Effective mass along ∇x from the ground state's density, in a rectangular lattice with plane group p2mm

In the infinite continuum, H = −∇² + (∇²√ρ)/√ρ has ground state √ρ, where

ρ = 1 + 0.2 C₁ + 0.6 C₂
C₁ = cos x
C₂ = cos 2x cos y

The coordinates are the phases of the reciprocal basis vectors, in which ∇² = ∂x² + 1.5∂y². For small k along ∇x the lowest band is φ|k|². Bound φ = m/m*, which is also a mean-field condensate's superfluid fraction at this density.

Bounds are rounded outwards (lower ones down, upper ones up). Percentages come from the printed numbers.

For periodic u, the state √ρ exp(iκ(x + u)) has energy κ²J, where J = ⟨ρ|∇(x + u)|²⟩ is a mean over the cell. The best u is exact to order κ², so φ = min J. Term by term, 0.2 ≤ ρ ≤ 1.8, so φ ≥ 0.2. By Cauchy–Schwarz, any conserved current also gives a lower bound. A uniform one gives φ ≥ 1/⟨1/ρ⟩ ≥ 0.86, and straight streamlines (Leggett) the mean of each line's harmonic mean, φ ≥ 0.87. At fixed x, ρ averages to 1 + 0.2 cos x, so the best u(x) gives the harmonic mean of that, φ ≤ 0.980.

Any u has a residual r = ∇·ρ∇(x + u), and correcting it would lower J by exactly ⟨r (−∇·ρ∇)⁻¹ r⟩. Replacing ρ there by its extremes puts the minimum between J − R/0.2 and J − R/1.8, where R = ⟨r (−∇²)⁻¹ r⟩. These seven waves are needed, with −∇²f = tf:

wave | t | mean square
f₁ = sin x | 1 | 1/2
f₂ = sin 2x cos y | 5.5 | 1/4
f₃ = sin x cos y | 2.5 | 1/4
f₄ = sin 2x | 4 | 1/2
f₅ = sin 3x cos y | 10.5 | 1/4
f₆ = sin 4x | 16 | 1/2
f₇ = sin 4x cos 2y | 22 | 1/4

∇x·∇C₁ = −f₁ and ∇x·∇C₂ = −2 f₂. So u = 0 has r = −0.2 f₁ − 1.2 f₂ and R = 0.2²×(1/2)/1 + 1.2²×(1/4)/5.5 ≈ 0.08545, giving 0.572 ≤ φ ≤ 0.953, which gains nothing from below. Next vary u in f₁ and f₂.

−∇·(C₁∇f₁) = f₄
−∇·(C₂∇f₁) = (1/2) f₃ + (3/2) f₅
−∇·(C₁∇f₂) = (7/4) f₃ + (15/4) f₅
−∇·(C₂∇f₂) = 2 f₆ + (11/4) f₇

With coefficients c₁ and c₂, J = 1 + 0.2 c₁ + 0.6 c₂ + 0.5 c₁² + 1.375 c₂². Near its minimum, u = −0.2 f₁ − 0.22 f₂ has J ≈ 0.9146 and
r = 0.01 f₂ + 0.137 f₃ + 0.04 f₄ + 0.345 f₅ + 0.264 f₆ + 0.363 f₇.
Then R ≈ 0.00859 (its largest parts being 33% from f₅, 25% from f₆ and 22% from f₃), so 0.871 ≤ φ ≤ 0.910. The best u has the symmetry of ∇x·∇ρ, and all such waves up to a cutoff give:

symmetrized waves in u | J ≤ | φ ≥ | φ ≤ | width/(1 − φ) | time
4 with t ≤ 5.5 | 0.913 | 0.878 | 0.909 | 32% | 1 ms
9 with t ≤ 14.5 | 0.910 | 0.887 | 0.907 | 21% | 0.7 ms
20 with t ≤ 29.5 | 0.9043 | 0.9011 | 0.9040 | 3.0% | 1 ms
44 with t ≤ 65.5 | 0.90345 | 0.90321 | 0.90342 | 0.22% | 2 ms
97 with t ≤ 150 | 0.9033721 | 0.9033666 | 0.9033715 | 0.0051% | 2 ms
215 with t ≤ 330 | 0.90337026 | 0.90337021 | 0.90337026 | 5.2×10⁻⁵% | 8 ms

So 1.10696581 ≤ m*/m ≤ 1.10696589. Second order in ρ − 1 gives 1 − 0.08545, which is provably too high, by about 12% of 1 − φ. Along ∇y, φ lies in [0.9738, 0.9739], so that direction is lighter.

Changing the modulation gives:

ρ | second order | certified φ
1 + 0.1 C₁ + 0.3 C₂ | 0.9786 | [0.9780, 0.9781]
1 + 0.6 C₂ | 0.9345 | [0.9303, 0.9304]
1 + 0.2 C₁ | 0.9800 | [0.9797, 0.9798]